The magnetization curve of the spin-(½, 5/2, ½) Heisenberg chain of linked isosceles triangles

Each cell n ∈ ℤ has spins aₙ, bₙ and cₙ of lengths ½, 5/2 and ½ (ħ = 1), and

H = H₀ − h Sᶻ_total, with H₀ = Σₙ [aₙ·bₙ + bₙ·cₙ + 0.25 aₙ·cₙ + 2 cₙ·aₙ₊₁].

Bound M, the ground state's Sᶻ per cell, for h ≥ 0.

Bounds on energies, M and h are rounded outwards (lower ones down, upper ones up). Widths come from the printed bounds.

Let e(h) be the ground-state energy per cell. At h = 4.4, the translates of

K = a₂·b₂ + b₂·c₂ + 0.25 a₂·c₂ + c₁·a₂ + c₂·a₃ − 3.5 aᶻ₂ − 0.9 aᶻ₃ − 4.4 bᶻ₂ − 0.75 cᶻ₁ − 3.65 cᶻ₂

add up to H. The lowest sectors of K begin at −11.393 for total Sᶻ = 3/2 (15 states), −12.8254 for 5/2 (11), −12.773 for 7/2 (5) and −12.3375 for 9/2 (1). So e(4.4) ≥ −12.826.

Below, L ≤ e comes in the same way from clusters of up to seven spins, with the best added operator that cancels between translates. These are separate certificates, which are not printed, and L(4.4) = −12.807 improves on the bound from K. A matrix-product state with ⟨H₀⟩ ≤ ε and magnetization m (both rounded safely) gives e ≤ U = ε − hm, rounded up. Reversing all spins shows that M ≥ 0 for h > 0. A ground state at h is a trial state at h′, so (h′ − h)M ≤ U(h) − L(h′), and the best h′ on each side gives the last column. A cluster certificate proves M = 3.5 for h > 5.109.

h | ε | m | U | L | proved M
0 | −3.8625 | 0 | −3.8625 | −3.913 | within ±0.72
0.4 | −3.6333 | 1.2197 | −4.1211 | −4.147 | 0.52 to 1.51
0.8 | −3.5037 | 1.5 | −4.7037 | −4.724 | 1.39 to 1.56
1.2 | −3.4051 | 1.5833 | −5.305 | −5.325 | 1.45 to 1.90
1.6 | −2.8978 | 1.9524 | −6.0216 | −6.065 | 1.74 to 2.19
2 | −2.4463 | 2.2037 | −6.8537 | −6.895 | 1.97 to 2.39
2.4 | −1.8032 | 2.5 | −7.8032 | −7.8069 | 2.27 to 2.51
2.8 | −1.8032 | 2.5 | −8.8032 | −8.8064 | 2.490 to 2.503
3.2 | −1.8032 | 2.5 | −9.8032 | −9.8063 | 2.4953 to 2.5032
3.6 | −1.8032 | 2.5 | −10.8032 | −10.8064 | 2.4969 to 2.5048
4 | −1.8032 | 2.5 | −11.8032 | −11.8066 | 2.497 to 2.510
4.4 | −1.8032 | 2.5 | −12.8032 | −12.807 | 2.49 to 2.70
4.8 | 0.0378 | 2.896 | −13.863 | −13.88 | 2.64 to 3.19
5.2 | 3.0625 | 3.5 | −15.1375 | −15.1375 | 3.5

The trial energy −1.8032 − 2.5h exceeds L(2.4) by at most 0.0037 and L(4.4) by at most 0.0038, so 2.5 − 0.0037/(h − 2.4) ≤ M ≤ 2.5 + 0.0038/(4.4 − h) in between. For 2.9 ≤ h ≤ 3.9, this keeps M within 2.492 to 2.508, where 5/2 is 5/7 of saturation. The trial state at h = 2.4 has, averaged over n, ⟨aᶻₙ⟩ = 0.036, ⟨bᶻₙ⟩ = 2.428, ⟨cᶻₙ⟩ = 0.036, ⟨aₙ·bₙ⟩ = −0.232, ⟨bₙ·cₙ⟩ = −0.232, ⟨aₙ·cₙ⟩ = 0.033 and ⟨cₙ·aₙ₊₁⟩ = −0.674.

At h = 3.6, the rows 2.4 and 4.4 give (−7.8069 + 10.8032)/1.2 ≤ M ≤ (−10.8032 + 12.807)/0.8. That interval depends on the cluster (a run of sites in the order a₁, b₁, c₁, a₂, …) as follows.

best of up to three clusters of each length, by the sum of both L | L(2.4) | L(4.4) | M(3.6) | width, as a part of saturation | time
a₁…a₂ | −8.149 | −12.852 | 2.21 to 2.57 | 10% | 0.1 s
a₁…b₂ | −7.849 | −12.835 | 2.461 to 2.540 | 2.3% | 0.4 s
b₁…a₃ | −7.82 | −12.818 | 2.486 to 2.519 | 0.94% | 1 s
first table (up to 7 spins) | −7.8069 | −12.807 | 2.4969 to 2.5048 | 0.23% | 5 s

The rounded table can't prove an exactly flat plateau, but it limits how wide one can be. A state of magnetization M has ⟨H₀⟩ ≥ L + hM for every row of the first table. To be a ground state it must lie at or below every trial energy, which is possible only between the fields listed here for chosen values of M.

M | ⟨H₀⟩ ≥ | lowest h | highest h
1/2 | −3.913 | 0 | (−3.6333 + 3.913)/(1.2197 − 0.5) ≤ 0.39
3/2 | −3.524 | (−3.524 + 3.6333)/(1.5 − 1.2197) ≥ 0.38 | (−2.8978 + 3.524)/(1.9524 − 1.5) ≤ 1.39
5/2 | −1.8063 | (−1.8063 + 2.4463)/(2.5 − 2.2037) ≥ 2.15 | (0.0378 + 1.8063)/(2.896 − 2.5) ≤ 4.66